Bounds on the spin states of an octahedral d⁴ complex

The cluster has seven orbitals and eight electrons, with model parameters in eV:
- ion A: orbitals xz, yz, xy, z² and x²−y² at ε = −6.4, with z² and x²−y² raised by 1.5; U = 5, J = 0.8
- ligand L: orbitals z² and x²−y² at ε = 0; no interaction
Each atom has Σ εᵢnᵢ + U Σ nᵢ↑nᵢ↓, plus Kanamori's (U − 5J/2)nᵢnⱼ − 2J Sᵢ·Sⱼ + J(c†ᵢ↑c†ᵢ↓cⱼ↓cⱼ↑ + h.c.) for each pair of its orbitals. The hopping −t Σσ (c†ᵢσ cⱼσ + h.c.) has t = 2.55 for A(z²)–L(z²) and A(x²−y²)–L(x²−y²). Ligand orbitals are named after the d orbitals whose symmetry they share.

E(S) is this finite model's lowest energy with total spin S, measured from −8.5 eV, the rounded minimum without hopping. Which spin is lowest, and how much of the Hilbert space does a proof need?

Bounds are rounded outwards (lower ones down, upper ones up, after a tiny safety margin that can shift even round values). Differences and percentages come from the printed numbers.

Write n(s) for an atom with n electrons and spin s. The atomic multiplets used below are
- A: 4(2) at −8.5; 4(1) at −6.311 and −3.8; 4(0) at −4.711 and −2.2; 5(5/2) at −3; 5(3/2) at 0.1, 1 and 2.6; 5(1/2) at 2.5; 6(2) at 9.2 and 10.7; 6(1) at 12.4
- L: 0 for any filling

Sort the states of spin S into classes by the multiplet on each atom. If a state's parts have lengths xₖ, then ⟨H⟩ ≥ Σ fₖxₖ² − 2Σ τₖₗxₖxₗ, where fₖ is class k's atomic energy and τₖₗ, for l < k, is the norm of the hopping between two classes. So this comparison matrix's lowest eigenvalue bounds E(S) from below. H also conserves the parity of the electron count in each of {A(z²), L(z²)}, {A(x²−y²), L(x²−y²)}, A(xz), A(yz) and A(xy), so each parity sector can have its own matrix, and E(S) is at least the least of their bounds. Numerically a lowest state lies in (even, even, odd, even, odd) for S = 0, (even, even, even, odd, odd) for S = 1 and (even, odd, odd, odd, odd) for S = 2. There the matrix has 11 classes for S = 0, 16 classes for S = 1 and eight classes for S = 2, of which the table lists the main ones.

class | A L | f | τ to earlier rows, S = 0 | τ to earlier rows, S = 1 | τ to earlier rows, S = 2 | x² at the bound, S = 2 | true weight
1 | 4(2) 4(0) | 0 | no such state | no such state | – | 0.755 | 0.775
2 | 4(1) 4(0) | 2.189 | no such state | – | no such state | – | –
3 | 4(0) 4(0) | 3.789 | – | no such state | no such state | – | –
4 | 4(1) 4(0) | 4.7 | no such state | – | no such state | – | –
5 | 5(5/2) 3(1/2) | 5.5 | no such state | no such state | 2.79 to 1 | 0.137 | 0.134
6 | 4(0) 4(0) | 6.3 | – | no such state | no such state | – | –
7 | 5(3/2) 3(1/2) | 8.6 | no such state | 4.08 to 2, 0.714 to 4 | no such state | – | –
8 | 5(3/2) 3(1/2) | 9.5 | no such state | no such state | 2.91 to 1 | 0.068 | 0.061
9 | 5(1/2) 3(1/2) | 11 | 5.00 to 3, 0.875 to 6 | 2.89 to 2, 0.505 to 4 | no such state | – | –
10 | 5(3/2) 3(1/2) | 11.1 | no such state | no such state | 1.80 to 1 | 0.022 | 0.018
11 | 6(2) 2(1) | 17.7 | no such state | 3.91 to 7 | no such state | – | –
12 | 6(2) 2(0) | 19.2 | no such state | no such state | 3.42 to 5, 2.55 to 8, 2.21 to 10 | 0.011 | 0.007
13 | 6(1) 2(0) | 20.9 | no such state | 2.86 to 7, 2.47 to 9 | no such state | – | –
14 | 6(1) 2(1) | 20.9 | 4.28 to 9 | 1.43 to 7, 3.50 to 9 | no such state | – | –
the rest | … | … | … | … | … | 0.007 | 0.005

With their entries unrounded, the whole matrices' lowest eigenvalues are at least 0.658, −1.060 and −2.367. Next, keep all states below a cut in f. Alone they give an upper bound. Keeping their coupling to the rest, whose own block is replaced by floors from its comparison matrix, gives a lower bound. For S = 2 the cuts keep 2, 5, 7, 35 and 55 of 140 states. The last row is a verified diagonalization, and the others took 2.4 s in all.

method | E(0) | E(1) | E(2)
classes by charge alone | ≥ 0.326 | ≥ −1.223 | ≥ −2.792
classes by multiplet | ≥ 0.544 | ≥ −1.323 | ≥ −2.373
classes by multiplet and parity | ≥ 0.658 | ≥ −1.060 | ≥ −2.367
cut at 1 eV | ≥ 0.658 | ≥ −1.060 | [−2.367, 0.001]
cut at 3 eV | ≥ 0.658 | [−1.060, 2.189] | [−2.367, 0.001]
cut at 6 eV | [0.658, 3.789] | [−1.060, 2.189] | [−2.367, −1.169]
cut at 10 eV | [0.658, 3.789] | [−1.060, 0.198] | [−2.367, −1.814]
cut at 16 eV | [0.658, 1.211] | [−0.970, −0.414] | [−2.283, −2.019]
all states | [0.7567, 0.7568] | [−0.8821, −0.8820] | [−2.2497, −2.2496]

For S = 2 the multiplet bound in the sector shown misses the last row's upper end by 0.1174 eV, or 5.2% of |E(2)|, which measures the gain from hopping. Making the true state's couplings between classes all negative changes nothing, so the slack comes from its parts not attaining the norms and floors. Finer classes needn't help: for S = 1, splitting the charge classes by multiplet lowers the bound. The ground state is a quintet, as the same diagonalization puts the spins not shown at or above 5.04 eV, and the triplet is 1367.5 to 1367.7 meV higher. Given its upper bound, the rows down to classes by charge alone already exclude the other spins shown.

With every hopping scaled, the bound by multiplet and parity and a numerical eigenvector give these brackets.

factor | E(0) | E(1) | E(2) | width/|E(2)|
0.25 | [3.57300, 3.57375] | [1.9678, 1.9692] | [−0.16140, −0.16065] | 0.47%
0.5 | [2.944, 2.955] | [1.321, 1.339] | [−0.633, −0.621] | 1.9%
1.5 | [−2.588, −2.312] | [−4.484, −3.964] | [−4.904, −4.517] | 8.6%
2 | [−6.411, −5.924] | [−8.541, −7.580] | [−7.981, −7.190] | 11%